Weighted cluster bounds for the spinless t–V model on the stub chain at n = 1/2

Spinless fermions move on an infinite one-dimensional lattice with sites A, B and C in each cell. Each cell's bonds, with the far end's cell offset in brackets, are of two types:
  α (backbone): A–B, B–A(1), with t = 1
  β (stubs): A–C, with t = 2
Coordination numbers are 3 for A, 2 for B, and 1 for C.

  H = Σ_bonds [−t T_ij + V q_i q_j],

with T_ij = c†_i c_j + h.c. and q_i = n_i − ½. Here V = 1.5. There are n = 1/2 fermions per site, or 3/2 per cell, and e is the ground-state energy per site. How well do clusters of 2 to 14 sites bound e from below?

Bounds are rounded outwards (lower ones down, upper ones up). Unless stated otherwise, gaps and percentages come from the printed numbers.

Single bonds. First write H as a sum of two-site operators h.
  α, 2 per cell (1 = A, 2 = B): h = −T_12 + 1.5 q_1 q_2. With N = 0 to 2 fermions the lowest levels are 0.375, −1.375 and 0.375.
  β, 1 per cell (1 = A, 2 = C): h = −2 T_12 + 1.5 q_1 q_2. The levels are 0.375, −2.375 and 0.375.
The minima add, so e ≥ [2 × (−1.375) − 2.375]/3 ≥ −1.7084.

Upper bounds come from trial states. Uncorrelated sites, filled at random, have energy 0. A Hartree–Fock state in a quadrupled cell (densities that differ by up to 0.76 on equivalent sites) gives e ≤ −0.94813. Matrix-product states of bond dimension 16 and 89 give e ≤ −0.95124 and −0.95905. Large domains of trial states with densities 1/3 and 2/3 give e ≤ −0.96736. A gap is the distance from a lower bound to −0.96736, relative to the energy 0.96736 gained over the uncorrelated sites.

Anderson's clusters. Averaging a ground state over the lattice's symmetries keeps its energy and gives equivalent terms equal means. So if a cluster operator h has the same total coefficient, for each type of term, as one cell of H, then 3e = ⟨h⟩, which is at least the lowest level λ of h over all sectors of particle number. Particle–hole symmetry makes a chemical potential unnecessary. A cluster's means refer to the lowest state of h, or to a mixture if there are several. The table gives the lower bound on e when each total is shared equally, and when the shares are optimized. Sites are named by position, so B1 is site B of cell 1.
row | sites | shape | bonds | largest sector | equal weights | optimized | gap | seconds
(a) | A0 B0 C0 | path | 1α 1β | 3 | −1.15425 | −1.15425 | 19% | <0.1
(b) | B0 A1 B1 C1 | star | 2α 1β | 6 | −0.97892 | −0.97892 | 1.2% | <0.1
(c) | A0 B0 C0 A1 C1 | path | 2α 2β | 10 | −1.09321 | −1.09321 | 13% | <0.1
(d) | A0 B0 A1 B1 C1 | tree | 3α 1β | 10 | −1.15992 | −0.97629 | 0.92% | <0.1
(e) | A0 B0 C0 A1 B1 C1 | tree | 3α 2β | 20 | −1.01865 | −0.97629 | 0.92% | <0.1
(f) | A0 B0 A1 B1 C1 A2 | tree | 4α 1β | 20 | −1.28038 | −0.97626 | 0.92% | <0.1
(g) | B0 A1 B1 C1 A2 B2 C2 | tree | 4α 2β | 35 | −0.97325 | −0.97208 | 0.49% | <0.1
(h) | A0 B0 C0 A1 B1 C1 A2 C2 | tree | 4α 3β | 70 | −1.03250 | −0.97542 | 0.83% | 0.1
(i) | A0 B0 A1 B1 C1 A2 B2 C2 | tree | 5α 2β | 70 | −1.07756 | −0.97090 | 0.37% | 0.2
(j) | A0 B0 C0 A1 B1 C1 A2 B2 C2 | tree | 5α 3β | 126 | −0.99795 | −0.97090 | 0.37% | 0.4
(k) | A0 B0 A1 B1 C1 A2 B2 C2 A3 | tree | 6α 2β | 126 | −1.15892 | −0.97024 | 0.30% | 0.2
(l) | B0 A1 B1 C1 A2 B2 C2 A3 B3 C3 | tree | 6α 3β | 252 | −0.97129 | −0.96958 | 0.23% | 0.3
(m) | A0 B0 C0 A1 B1 C1 A2 B2 C2 A3 B3 C3 | tree | 7α 4β | 924 | −0.98918 | −0.96925 | 0.20% | 2
(n) | A0 B0 A1 B1 C1 A2 B2 C2 A3 B3 C3 A4 | tree | 8α 3β | 924 | −1.10617 | −0.96903 | 0.17% | 1
(o) | A0 B0 C0 A1 B1 C1 A2 B2 C2 A3 B3 C3 A4 C4 | tree | 8α 5β | 3432 | −1.00099 | −0.96903 | 0.17% | 7
(p) | A0 B0 A1 B1 C1 A2 B2 C2 A3 B3 C3 A4 B4 C4 | tree | 9α 4β | 3432 | −1.02675 | −0.96858 | 0.13% | 15
With equal weights (c), (d), (e), (f), (h), (i), (j), (k), (m), (n), (o) and (p) each lose to some smaller cluster. Optimized, (i) with 8 sites beats every equal-weight row.

Number the sites as listed, from 1. Row (d) has bonds α 12 23 34, β 35. Its optimized weights round to
  h = −0.05 T_12 − 0.97 T_23 − 0.98 T_34 − 2 T_35 − 0.03 q_1 q_2 + 1.57 q_2 q_3 + 1.46 q_3 q_4 + 1.5 q_3 q_5.
With 0, 1, 2, … fermions the lowest levels are about 1.12, −2.927, −2.930, −2.930, −2.927, 1.12. The proved minimum gives e ≥ −2.92960/3 ≥ −0.97654. A separate certificate, not shown, has less rounded coefficients, and its own minimum over all particle numbers gives −0.97629.

Row (k) has bonds α 12 23 34 46 67 79, β 35 68. In its certificate, h is the sum over rows of the coefficient times the average of the operators.
operators | equal share | mean at equal shares (uncertified) | optimized coefficient, rounded
T_ij on α bonds, total −2:
  T_12, T_79 | 1/3 | 0.98 | −0.037
  T_23, T_67 | 1/3 | 0.19 | −0.966
  T_34, T_46 | 1/3 | 0.27 | −0.997
q_i q_j on α bonds, total 3:
  q_1 q_2, q_7 q_9 | 1/3 | −0.24 | −0.023
  q_2 q_3, q_6 q_7 | 1/3 | −0.03 | 1.121
  q_3 q_4, q_4 q_6 | 1/3 | −0.05 | 1.902
The terms that leave no choice add −2(T_35 + T_68)/2 + 1.5(q_3 q_5 + q_6 q_8)/2.
The levels are about 1.12, −1.07, −2.911, −2.911, −2.911, −2.911, −2.911, −2.911, −1.07, 1.12. The proved minimum gives e ≥ −2.91075/3 = −0.97025. A separate certificate with less rounded coefficients gives −0.97024. Equal weights let ⟨T_12⟩ exceed ⟨T_23⟩ by 0.79, and the optimum brings both to about 0.36. Sites 1 and 9 end up nearly unused.

Reweighting (k) gains 0.18868, or 98% of its gap at equal weights. By the unrounded bounds of separate runs, reweighting only T_ij gives 75% of that gain and only q_i q_j gives 69%.

Result: −0.96858 ≤ e ≤ −0.96736, a gap of 0.13%. The lower bound comes from row (p), by a separate certificate that is not shown. The best single-domain mean-field energy found, −0.94813, is too high by 0.01923 to 0.02045.